A lower bound worked in full for oxalyl fluoride (C₂F₂O₂), (4e, 4o)

The model geometry is planar C2h, with these bond lengths in Å: C1–F1, C2–F2 1.34; C1–O1, C2–O2 1.18; C1–C2 1.53. Angles: F1–C1–C2 110°, O1–C1–C2 128°. Dihedral: F1–C1–C2–F2 180°. H is the Coulomb Hamiltonian of 4 electrons in the 4 natural orbitals of a ¹Ag CASSCF/cc-pVDZ solution, with 21 inner orbitals (10 ag, 1 bg, 1 au, 9 bu) kept full.

Orbitals (C2h labels; main atomic weights):
1 (au): π(C–O, C–C); O 2p 56%, C 2p 41%
2 (bg): π(C–O); O 2p 71%, C 2p 27%
3 (au): π*(C–O); C 2p 52%, O 2p 43%
4 (bg): π*(C–O, C–C); C 2p 65%, O 2p 27%

With E_pq = Σ_σ a†_pσ a_qσ, and leaving out the constant energy of the nuclei and inner orbitals, H = Σ h_pq E_pq + ½ Σ (pq|rs)(E_pq E_rs − δ_qr E_ps). The integrals below, rounded to whole millihartrees (mEh), define this finite model, whose lower bounds say nothing about the continuum. Those not related to them by permutation symmetry are zero.
h₁₁ = −1593, h₂₂ = −1567, h₃₃ = −1239, h₄₄ = −1060, h₁₃ = 43, h₂₄ = 61
(11|11) = 383, (22|22) = 405, (33|33) = 414, (44|44) = 425, (11|22) = 389, (11|33) = 391, (11|44) = 394, (22|33) = 395, (22|44) = 394, (33|44) = 415
(12|12) = 197, (13|13) = 99, (14|14) = 79, (23|23) = 104, (24|24) = 89, (34|34) = 180
(11|13) = −24, (11|24) = −22, (12|14) = −40, (12|23) = −96, (12|34) = 178, (13|22) = −52, (13|24) = 92, (13|33) = −21, (13|44) = −3, (14|23) = 83, (14|34) = −22, (22|24) = −47, (23|34) = −75, (24|33) = −24, (24|44) = −4

Enclose its lowest singlet energy E by a trial state and a certificate short enough to check.

Energy bounds are rounded outwards (lower ones down, upper ones up), and floors on eigenvalues and the certificate's constant are rounded down. Gaps come from the printed energies.

The determinant Φ with occupations |2200⟩ has E₀ = 2h₁₁ + 2h₂₂ + (11|11) + (22|22) + 4(11|22) − 2(12|12) = −4370. These orthogonal functions have its spin:
E₃₂²Φ/2, with coupling to Φ (23|23) = 104, lies −2h₂₂ + 2h₃₃ − (22|22) + (33|33) − 4(11|22) + 4(11|33) + 2(12|12) − 2(13|13) = 869 above it
E₃₁E₄₂Φ, with squared norm 4 and coupling to Φ 4(13|24) − 2(14|23) = 202
E₄₁²Φ/2, with coupling to Φ (14|14) = 79
E₃₁²Φ/2, with coupling to Φ (13|13) = 99
E₄₂²Φ/2, with coupling to Φ (24|24) = 89
On Φ and these, H − E₀ has the lower triangle [0; 104, 869; 202, −522, 4788; 79, 0, −522, 1344; 99, 197, 12, 180, 949; 89, 180, 12, 197, 0, 1290]. The coefficients 1, −0.13, −0.06, −0.07, −0.06, −0.04 give E ≤ −4370 − 42.1747/1.0414 ≤ −4410.49. Full CI, which is numerically exact, gives E ≤ −4439.101, so the correlation energy E₀ − E is 69.101 mEh.

On 4 electrons, H is a sum over pairs of K = (h + h′)/3 + v, where h and h′ act on the pair's two electrons and v is their repulsion. A singlet has on average 3 singlet and 3 triplet pairs. Each costs at least K's lowest eigenvalue for its spin (the D condition). The normalized pair 11 has 2×(−1593)/3 + 383 = −679.0, and 12 has (−1593 − 1567)/3 + 389 ± 197. Here are K's blocks, as rounded lower triangles, each with a floor on its eigenvalues that was proved by exact elimination.
Singlet 11, 13, 22, 24, 33, 44: [−679.0; −13.7, −454.0; 197.0, −135.8, −639.7; −56.6, 261.0, −37.7, −392.7; 99.0, −9.4, 104.0, −106.1, −412.0; 79.0, −31.1, 89.0, 23.1, 180.0, −281.7] ≥ −887.8
Singlet 12, 14, 23, 34: [−467.3; −41.7, −411.3; −133.7, 270.0, −436.3; 175.0, −10.7, −78.7, −171.3] ≥ −715.0
Triplet 12, 14, 23, 34: [−861.3; 38.3, −569.3; −58.3, 86.0, −644.3; 9.0, 33.3, −71.3, −531.3] ≥ −888.5
Triplet 13, 24: [−652.0; 95.0, −570.7] ≥ −714.7
So E ≥ −3×887.8 − 3×888.5 = −5328.9, a gap of 1288% of the correlation energy.

Holes give the Q condition. The full shell has the Fock elements F₁₁ = −1593 + 383 + 2×389 − 197 + 2×391 − 99 + 2×394 − 79 = 763, F₂₂ = −1567 + 405 + 2×389 − 197 + 2×395 − 104 + 2×394 − 89 = 804, F₃₃ = −1239 + 414 + 2×391 − 99 + 2×395 − 104 + 2×415 − 180 = 1194, F₄₄ = −1060 + 425 + 2×394 − 79 + 2×394 − 89 + 2×415 − 180 = 1423, F₁₃ = 6 and F₂₄ = 33, and the energy tr(h + F) = −1275. Its 4 holes have −F for h and the same repulsion, and form 3 singlet and 3 triplet pairs.
Singlet 11, 13, 22, 24, 33, 44: [−125.7; −36.8, −162.3; 197.0, −135.8, −131.0; −56.6, 261.0, −82.0, −259.3; 99.0, −32.5, 104.0, −106.1, −382.0; 79.0, −31.1, 89.0, −21.2, 180.0, −523.7] ≥ −655.6
Singlet 12, 14, 23, 34: [63.7; −73.0, −255.7; −150.0, 270.0, −167.0; 175.0, −27.0, −110.0, −277.3] ≥ −497.8
Triplet 12, 14, 23, 34: [−330.3; 7.0, −413.7; −42.0, 86.0, −375.0; 9.0, 17.0, −40.0, −637.3] ≥ −647.5
Triplet 13, 24: [−360.3; 95.0, −437.3] ≥ −501.4
So E ≥ −1275 − 3×655.6 − 3×647.5 = −5184.3, a gap of 1078%.

Subtracting squares first does better. Let γ_pq = ⟨E_pq⟩ and Γ_pq,rs = Σ_στ ⟨a†_pσ a†_qτ a_sτ a_rσ⟩ = Γ_qp,sr = Γ_rs,pq in a real state, so that ⟨H⟩ = Σ h_pq γ_pq + ½ Σ (pr|qs) Γ_pq,rs. ‖B‖² is ⟨B†B⟩ summed over any spin components, P†_pq = a†_p↑a†_q↓ + a†_q↑a†_p↓ (one term if p = q), and σ_pq = a†_p σ a_q with Pauli's matrices.
s₁ = ‖P†₁₂ − 0.58P†₂₃ − 0.28P†₁₄ + 0.2P†₃₄‖² = 2.9096 − 1.0784γ₁₁ − 1.3364γ₂₂ − 0.3764γ₃₃ − 0.1184γ₄₄ + 1.272γ₁₃ + 0.792γ₂₄ + Γ₁₂,₁₂ + Γ₁₂,₂₁ + 0.0784Γ₁₄,₁₄ + 0.0784Γ₁₄,₄₁ + 0.3364Γ₂₃,₂₃ + 0.3364Γ₂₃,₃₂ + 0.04Γ₃₄,₃₄ + 0.04Γ₃₄,₄₃ − 0.56Γ₁₂,₁₄ − 1.16Γ₁₂,₂₃ − 1.16Γ₁₂,₃₂ + 0.4Γ₁₂,₃₄ − 0.56Γ₁₂,₄₁ + 0.4Γ₁₂,₄₃ + 0.3248Γ₁₄,₂₃ + 0.3248Γ₁₄,₃₂ − 0.112Γ₁₄,₃₄ − 0.112Γ₁₄,₄₃ − 0.232Γ₂₃,₃₄ − 0.232Γ₂₃,₄₃
s₂ = ‖P†₁₁ + 0.99P†₂₂ + 0.23P†₃₃ + 0.17P†₄₄‖² = 2.0619 − γ₁₁ − 0.9801γ₂₂ − 0.0529γ₃₃ − 0.0289γ₄₄ + 0.5Γ₁₁,₁₁ + 0.49005Γ₂₂,₂₂ + 0.02645Γ₃₃,₃₃ + 0.01445Γ₄₄,₄₄ + 0.99Γ₁₁,₂₂ + 0.23Γ₁₁,₃₃ + 0.17Γ₁₁,₄₄ + 0.2277Γ₂₂,₃₃ + 0.1683Γ₂₂,₄₄ + 0.0391Γ₃₃,₄₄
s₃ = ‖P†₁₁ − 0.78P†₁₃ − 0.41P†₂₄ + 0.11P†₃₃‖² = 2.5651 − 1.6084γ₁₁ − 0.1681γ₂₂ − 0.6205γ₃₃ − 0.1681γ₄₄ + 1.7316γ₁₃ + 0.5Γ₁₁,₁₁ + 0.6084Γ₁₃,₁₃ + 0.6084Γ₁₃,₃₁ + 0.1681Γ₂₄,₂₄ + 0.1681Γ₂₄,₄₂ + 0.00605Γ₃₃,₃₃ − 1.56Γ₁₁,₁₃ − 0.82Γ₁₁,₂₄ + 0.11Γ₁₁,₃₃ + 0.6396Γ₁₃,₂₄ − 0.1716Γ₁₃,₃₃ + 0.6396Γ₁₃,₄₂ − 0.0902Γ₂₄,₃₃
s₄ = ‖P†₁₃ − 0.88P†₂₂ + 0.79P†₂₄ − 0.1P†₃₃‖² = 4.0326 − γ₁₁ − 1.3985γ₂₂ − 1.01γ₃₃ − 0.6241γ₄₄ + 0.2γ₁₃ + 1.3904γ₂₄ + Γ₁₃,₁₃ + Γ₁₃,₃₁ + 0.3872Γ₂₂,₂₂ + 0.6241Γ₂₄,₂₄ + 0.6241Γ₂₄,₄₂ + 0.005Γ₃₃,₃₃ − 1.76Γ₁₃,₂₂ + 1.58Γ₁₃,₂₄ − 0.2Γ₁₃,₃₃ + 1.58Γ₁₃,₄₂ − 1.3904Γ₂₂,₂₄ + 0.088Γ₂₂,₃₃ − 0.158Γ₂₄,₃₃
s₅ = ‖P†₂₃ + 0.77P†₁₂ + 0.76P†₁₄ + 0.13P†₃₄‖² = 4.3748 − 1.1705γ₁₁ − 1.5929γ₂₂ − 1.0169γ₃₃ − 0.5945γ₄₄ − 1.7376γ₁₃ − 1.4304γ₂₄ + 0.5929Γ₁₂,₁₂ + 0.5929Γ₁₂,₂₁ + 0.5776Γ₁₄,₁₄ + 0.5776Γ₁₄,₄₁ + Γ₂₃,₂₃ + Γ₂₃,₃₂ + 0.0169Γ₃₄,₃₄ + 0.0169Γ₃₄,₄₃ + 1.1704Γ₁₂,₁₄ + 1.54Γ₁₂,₂₃ + 1.54Γ₁₂,₃₂ + 0.2002Γ₁₂,₃₄ + 1.1704Γ₁₂,₄₁ + 0.2002Γ₁₂,₄₃ + 1.52Γ₁₄,₂₃ + 1.52Γ₁₄,₃₂ + 0.1976Γ₁₄,₃₄ + 0.1976Γ₁₄,₄₃ + 0.26Γ₂₃,₃₄ + 0.26Γ₂₃,₄₃
s₆ = ‖σ₁₁ + 0.62σ₂₂ + 0.6σ₃₃‖² = 3γ₁₁ + 1.1532γ₂₂ + 1.08γ₃₃ − 3Γ₁₁,₁₁ − 1.24Γ₁₂,₁₂ − 2.48Γ₁₂,₂₁ − 1.2Γ₁₃,₁₃ − 2.4Γ₁₃,₃₁ − 1.1532Γ₂₂,₂₂ − 0.744Γ₂₃,₂₃ − 1.488Γ₂₃,₃₂ − 1.08Γ₃₃,₃₃
s₇ = ‖E₂₄ + 0.55E₁₃ + 0.2E₃₁ + 0.17E₄₂‖² = 0.04γ₁₁ + 0.0289γ₂₂ + 0.3025γ₃₃ + γ₄₄ + 0.3425Γ₁₃,₃₁ + 1.0289Γ₂₄,₄₂ + 0.22Γ₁₁,₃₃ + 0.587Γ₁₂,₃₄ + 1.168Γ₁₄,₃₂ + 0.34Γ₂₂,₄₄
s₈ = ‖E₂₃ − 0.66E₁₂ − 0.49E₄₃ + 0.12E₃₂‖² = 0.45γ₂₂ + 1.2401γ₃₃ + 0.4356Γ₁₂,₂₁ + 1.0144Γ₂₃,₃₂ + 0.2401Γ₃₄,₄₃ − 0.1584Γ₁₂,₂₃ − 1.32Γ₁₃,₂₂ + 0.6468Γ₁₃,₂₄ + 0.24Γ₂₂,₃₃ − 0.98Γ₂₃,₃₄ − 0.1176Γ₂₄,₃₃
s₉ = ‖σ₁₄ + 0.92σ₂₃ − 0.22σ₃₂ − 0.18σ₄₁‖² = 0.0972γ₁₁ + 0.1452γ₂₂ + 2.5392γ₃₃ + 3γ₄₄ − 2.0648Γ₁₄,₁₄ − 1.0324Γ₁₄,₄₁ − 1.7896Γ₂₃,₂₃ − 0.8948Γ₂₃,₃₂ + 1.08Γ₁₁,₄₄ + 1.5424Γ₁₂,₃₄ + 0.7712Γ₁₂,₄₃ − 3.8384Γ₁₃,₂₄ − 1.9192Γ₁₃,₄₂ + 1.2144Γ₂₂,₃₃
s₁₀ = ‖σ₁₃ + 0.87σ₂₄ − 0.18σ₃₁ − 0.17σ₄₂‖² = 0.0972γ₁₁ + 0.0867γ₂₂ + 3γ₃₃ + 2.2707γ₄₄ − 2.0648Γ₁₃,₁₃ − 1.0324Γ₁₃,₃₁ − 1.5716Γ₂₄,₂₄ − 0.7858Γ₂₄,₄₂ + 1.08Γ₁₁,₃₃ + 0.6532Γ₁₂,₃₄ + 1.3064Γ₁₂,₄₃ − 3.6024Γ₁₄,₂₃ − 1.8012Γ₁₄,₃₂ + 0.8874Γ₂₂,₄₄

In ⟨H⟩ − 196s₁ − 191.6s₂ − 76s₃ − 85s₄ − 33.1s₅ − 14s₆ − 26s₇ − 24s₈ − 9s₉ − 7s₁₀, these coefficients change:
constant: −2.9096×196 − 2.0619×191.6 − 2.5651×76 − 4.0326×85 − 4.3748×33.1 ≥ −1647.87
γ₁₁: −1593 + 1.0784×196 + 191.6 + 1.6084×76 + 85 + 1.1705×33.1 − 3×14 − 0.04×26 − 0.0972×9 − 0.0972×7 ≈ −988.65
γ₂₂: −1567 + 1.3364×196 + 0.9801×191.6 + 0.1681×76 + 1.3985×85 + 1.5929×33.1 − 1.1532×14 − 0.0289×26 − 0.45×24 − 0.1452×9 − 0.0867×7 ≈ −962.52
γ₃₃: −1239 + 0.3764×196 + 0.0529×191.6 + 0.6205×76 + 1.01×85 + 1.0169×33.1 − 1.08×14 − 0.3025×26 − 1.2401×24 − 2.5392×9 − 3×7 ≈ −1085.02
γ₄₄: −1060 + 0.1184×196 + 0.0289×191.6 + 0.1681×76 + 0.6241×85 + 0.5945×33.1 − 26 − 3×9 − 2.2707×7 ≈ −1014.65
γ₁₃: 86 − 1.272×196 − 1.7316×76 − 0.2×85 + 1.7376×33.1 ≈ −254.4
γ₂₄: 122 − 0.792×196 − 1.3904×85 + 1.4304×33.1 ≈ −104.07
Γ₁₁,₁₁: 191.5 − 0.5×191.6 − 0.5×76 + 3×14 = 99.7
Γ₁₂,₁₂: 389 − 196 − 0.5929×33.1 + 1.24×14 ≈ 190.74
Γ₁₂,₂₁: 197 − 196 − 0.5929×33.1 + 2.48×14 − 0.4356×24 ≈ 5.64
Γ₁₃,₁₃: 391 − 0.6084×76 − 85 + 1.2×14 + 2.0648×7 ≈ 291.02
Γ₁₃,₃₁: 99 − 0.6084×76 − 85 + 2.4×14 − 0.3425×26 + 1.0324×7 ≈ −0.32
Γ₁₄,₁₄: 394 − 0.0784×196 − 0.5776×33.1 + 2.0648×9 ≈ 378.1
Γ₁₄,₄₁: 79 − 0.0784×196 − 0.5776×33.1 + 1.0324×9 ≈ 53.81
Γ₂₂,₂₂: 202.5 − 0.49005×191.6 − 0.3872×85 + 1.1532×14 ≈ 91.84
Γ₂₃,₂₃: 395 − 0.3364×196 − 33.1 + 0.744×14 + 1.7896×9 ≈ 322.49
Γ₂₃,₃₂: 104 − 0.3364×196 − 33.1 + 1.488×14 − 1.0144×24 + 0.8948×9 ≈ 9.51
Γ₂₄,₂₄: 394 − 0.1681×76 − 0.6241×85 + 1.5716×7 ≈ 339.18
Γ₂₄,₄₂: 89 − 0.1681×76 − 0.6241×85 − 1.0289×26 + 0.7858×7 ≈ 1.93
Γ₃₃,₃₃: 207 − 0.02645×191.6 − 0.00605×76 − 0.005×85 + 1.08×14 ≈ 216.17
Γ₃₄,₃₄: 415 − 0.04×196 − 0.0169×33.1 ≈ 406.6
Γ₃₄,₄₃: 180 − 0.04×196 − 0.0169×33.1 − 0.2401×24 ≈ 165.84
Γ₄₄,₄₄: 212.5 − 0.01445×191.6 ≈ 209.73
Γ₁₁,₁₃: −48 + 1.56×76 = 70.56
Γ₁₁,₂₂: 197 − 0.99×191.6 ≈ 7.32
Γ₁₁,₂₄: −80 + 0.82×76 = −17.68
Γ₁₁,₃₃: 99 − 0.23×191.6 − 0.11×76 − 0.22×26 − 1.08×7 ≈ 33.29
Γ₁₁,₄₄: 79 − 0.17×191.6 − 1.08×9 ≈ 36.71
Γ₁₂,₁₄: −44 + 0.56×196 − 1.1704×33.1 ≈ 27.02
Γ₁₂,₂₃: −192 + 1.16×196 − 1.54×33.1 + 0.1584×24 ≈ −11.81
Γ₁₂,₃₂: −104 + 1.16×196 − 1.54×33.1 ≈ 72.39
Γ₁₂,₃₄: 184 − 0.4×196 − 0.2002×33.1 − 0.587×26 − 1.5424×9 − 0.6532×7 ≈ 65.26
Γ₁₂,₄₁: −80 + 0.56×196 − 1.1704×33.1 ≈ −8.98
Γ₁₂,₄₃: 166 − 0.4×196 − 0.2002×33.1 − 0.7712×9 − 1.3064×7 ≈ 64.89
Γ₁₃,₂₂: −192 + 1.76×85 + 1.32×24 = −10.72
Γ₁₃,₂₄: 356 − 0.6396×76 − 1.58×85 − 0.6468×24 + 3.8384×9 ≈ 192.11
Γ₁₃,₃₃: −42 + 0.1716×76 + 0.2×85 ≈ −11.96
Γ₁₃,₄₂: 166 − 0.6396×76 − 1.58×85 + 1.9192×9 ≈ 0.36
Γ₁₄,₂₃: 356 − 0.3248×196 − 1.52×33.1 + 3.6024×7 ≈ 267.24
Γ₁₄,₃₂: 184 − 0.3248×196 − 1.52×33.1 − 1.168×26 + 1.8012×7 ≈ 52.27
Γ₁₄,₃₄: −6 + 0.112×196 − 0.1976×33.1 ≈ 9.41
Γ₁₄,₄₃: −44 + 0.112×196 − 0.1976×33.1 ≈ −28.59
Γ₂₂,₂₄: −94 + 1.3904×85 ≈ 24.18
Γ₂₂,₃₃: 104 − 0.2277×191.6 − 0.088×85 − 0.24×24 − 1.2144×9 ≈ 36.2
Γ₂₂,₄₄: 89 − 0.1683×191.6 − 0.34×26 − 0.8874×7 ≈ 41.7
Γ₂₃,₃₄: −150 + 0.232×196 − 0.26×33.1 + 0.98×24 ≈ −89.61
Γ₂₃,₄₃: −48 + 0.232×196 − 0.26×33.1 ≈ −11.13
Γ₂₄,₃₃: −150 + 0.0902×76 + 0.158×85 + 0.1176×24 ≈ −126.89
Γ₃₃,₄₄: 180 − 0.0391×191.6 ≈ 172.51
Sharing each, unrounded, among its equal moments gives new integrals, and a new K.
Singlet 11, 13, 22, 24, 33, 44: [−459.70; −10.07, −400.52; 7.32, −7.58, −458.00; −12.50, 96.24, −7.43, −317.95; 33.29, −68.42, 36.20, −89.73, −291.01; 36.71, −31.11, 41.70, −30.19, 172.51, −256.97] ≥ −466.66
Singlet 12, 14, 23, 34: [−454.01; −8.33, −235.86; −12.11, 159.76, −350.52; 65.07, −51.99, −67.72, −127.45] ≥ −466.54
Triplet 12, 14, 23, 34: [−465.29; 0.66, −343.47; 0.30, 107.49, −369.53; 0.18, −23.40, −21.90, −459.13] ≥ −465.38
Triplet 13, 24: [−399.89; 95.87, −321.80] ≥ −464.37
So E ≥ −1647.87 − 3×466.66 − 3×465.38 = −4443.99, a gap of 7.1%, and with the short trial state −4443.99 ≤ E ≤ −4410.49.

What each square buys, with the weights optimized afresh each time:
square | E ≥ with those up to it | E ≥ with all but it
s₁ | −4842 | −4847
s₂ | −4584.7 | −4801
s₃ | −4548.3 | −4518.7
s₄ | −4531.7 | −4489.4
s₅ | −4494.2 | −4480.4
s₆ | −4458.1 | −4487.0
s₇ | −4453.2 | −4454.4
s₈ | −4449.2 | −4450.8
s₉ | −4447.1 | −4449.2
s₁₀ | −4443.1 | −4447.1

A semidefinite program over all squares of aa, a†a† and a†a (DQG) certifies −4439.322 (a gap of 0.32%, in 0.04 s). Adding T1 and T2′, the sums of two squares of cubic operators whose three-electron terms cancel, gives −4439.102 (exact but for rounding).